Lowest level of a dodecomino with repulsive walls

· A B C D
· E F G ·
· H I · ·
J K L · ·

In the union of these 12 unit squares, a particle has the energy ∫|∇ψ|² + ∮αψ², so that ∂ψ/∂n + αψ = 0 on the boundary. Here α = 0.5 on every wall. Bound the lowest eigenvalue λ, in the continuum. How does λ respond to a change of one wall?

Bounds are rounded outwards (lower ones down, upper ones up). Gaps come from the printed bounds.

A constant ψ gives λ ≤ (0.5×18)/12 = 3/4. Along a straight run of squares, the energy per unit probability is at least the lowest level of an interval with the same length and end coefficients.

direction | runs | length | α at the ends | level ≥
along x | ABCD | 4 | 0.5, 0.5 | 0.1850
along x | EFG, JKL | 3 | 0.5, 0.5 | 0.2644
along x | HI | 2 | 0.5, 0.5 | 0.4267
along y | AEHK, BFIL | 4 | 0.5, 0.5 | 0.1850
along y | CG | 2 | 0.5, 0.5 | 0.4267
along y | D, J | 1 | 0.5, 0.5 | 0.9219

No square's two runs are cheaper than A's, so slicing gives λ ≥ 0.37.

From above, try a piecewise bilinear ψ with these corner values:

 · 11 14 14 10  7
 · 15 19 18 12  6
 · 16 20 16 10  ·
 6 13 17 14  ·  ·
 7 10 12 10  ·  ·

Summed over A to L, ∫|∇ψ|² = (196 + 124 + 208 + 132 + 102 + 48 + 240 + 150 + 112 + 172 + 154 + 160)/6 = 899/3 and ∫ψ² = (7930 + 9568 + 6664 + 2820 + 11076 + 12012 + 7176 + 9876 + 10156 + 2998 + 6160 + 6400)/36 = 23209/9. The integral of ψ² is 7307/3 where α = 0.5. So λ ≤ 27315/46418 ≤ 0.5885.

Hersch's method gives each shared edge its own number p, and adds p∫ψ² over that edge to the energy on one side and −p∫ψ² on the other, which changes nothing in total. Each square then separates into intervals with these Robin coefficients at their ends (α at walls), and λ is at least the lowest square's level. The table gives each interval's two coefficients and its ground state, with rounded constants and coordinates measured within the square, and adds up the exact levels, each rounded down.

square | x ends: ground state | y ends: ground state | level ≥
A | (0.5, −0.089): cos(0.567x − 0.72) | (−0.153, 0.5): cos(0.492y + 0.30) | 0.3214 + 0.2420 = 0.5634
B | (0.089, 0.191): cos(0.521x − 0.17) | (−0.113, 0.5): cos(0.540y + 0.21) | 0.2712 + 0.2920 = 0.5632
C | (−0.191, 0.567): cos(0.487x + 0.37) | (−0.086, 0.5): cos(0.570y + 0.15) | 0.2374 + 0.3251 = 0.5625
D | (−0.567, 0.5): cosh(0.599(1−x) + 1.2) | (0.5, 0.5): cos(0.960y − 0.48) | −0.3584 + 0.9219 = 0.5635
E | (0.5, −0.059): cos(0.598x − 0.70) | (0.058, 0.153): cos(0.453y − 0.13) | 0.3576 + 0.2052 = 0.5628
F | (0.059, 0.305): cos(0.583x − 0.10) | (0.114, 0.113): cos(0.472y − 0.24) | 0.3398 + 0.2227 = 0.5625
G | (−0.305, 0.5): sin(0.200(1−x) + 0.38) | (0.5, 0.086): cos(0.723y − 0.60) | 0.0398 + 0.5230 = 0.5628
H | (0.5, −0.032): cos(0.624x − 0.68) | (0.258, −0.058): cos(0.416y − 0.55) | 0.3895 + 0.1733 = 0.5628
I | (0.032, 0.5): cos(0.681x − 0.047) | (0.246, −0.114): cos(0.316y − 0.66) | 0.4632 + 0.0995 = 0.5627
J | (0.5, −0.567): cosh(0.599x + 1.2) | (0.5, 0.5): cos(0.960y − 0.48) | −0.3584 + 0.9219 = 0.5635
K | (0.567, −0.014): cos(0.677x − 0.70) | (0.5, −0.258): sin(0.323y + 0.57) | 0.4579 + 0.1045 = 0.5624
L | (0.014, 0.5): cos(0.665x − 0.021) | (0.5, −0.246): cos(0.347y − 0.96) | 0.4427 + 0.1206 = 0.5633

Hence λ ≥ 0.5624, set by K. Subdividing tightens this. Each row below uses the optimal p on its grid for the lower bound, and Rayleigh–Ritz with piecewise biquadratic functions for the upper one. Graded parts grow as 1:3:5:… from both ends.

parts per side | numbers p | functions | lower | upper | gap/upper | time
1 | 15 | 67 | 0.5629 | 0.5660 | 0.55% | 10 ms
2 equal | 78 | 229 | 0.5643 | 0.5656 | 0.23% | 30 ms
4 graded | 348 | 841 | 0.56505 | 0.56541 | 0.064% | 50 ms
8 graded | 1464 | 3217 | 0.565285 | 0.565379 | 0.017% | 0.1 s
16 graded | 6000 | 12577 | 0.565350 | 0.565375 | 0.0044% | 0.8 s

With a single wall changed, the same two methods give these enclosures of λ, for seven of the ten walls.

wall | α | lower | upper
top of J | 0.5 → 0 | 0.5458 | 0.5459
right of G | 0.5 → 0 | 0.5297 | 0.5299
top of ABCD | 0.5 → 0 | 0.3932 | 0.3933
right of IL | 0.5 → 0 | 0.4686 | 0.4688
left of J | 0.5 → 0 | 0.5523 | 0.5524
left of AEH | 0.5 → 0 | 0.4090 | 0.4092
bottom of G | 0.5 → 0 | 0.5233 | 0.5235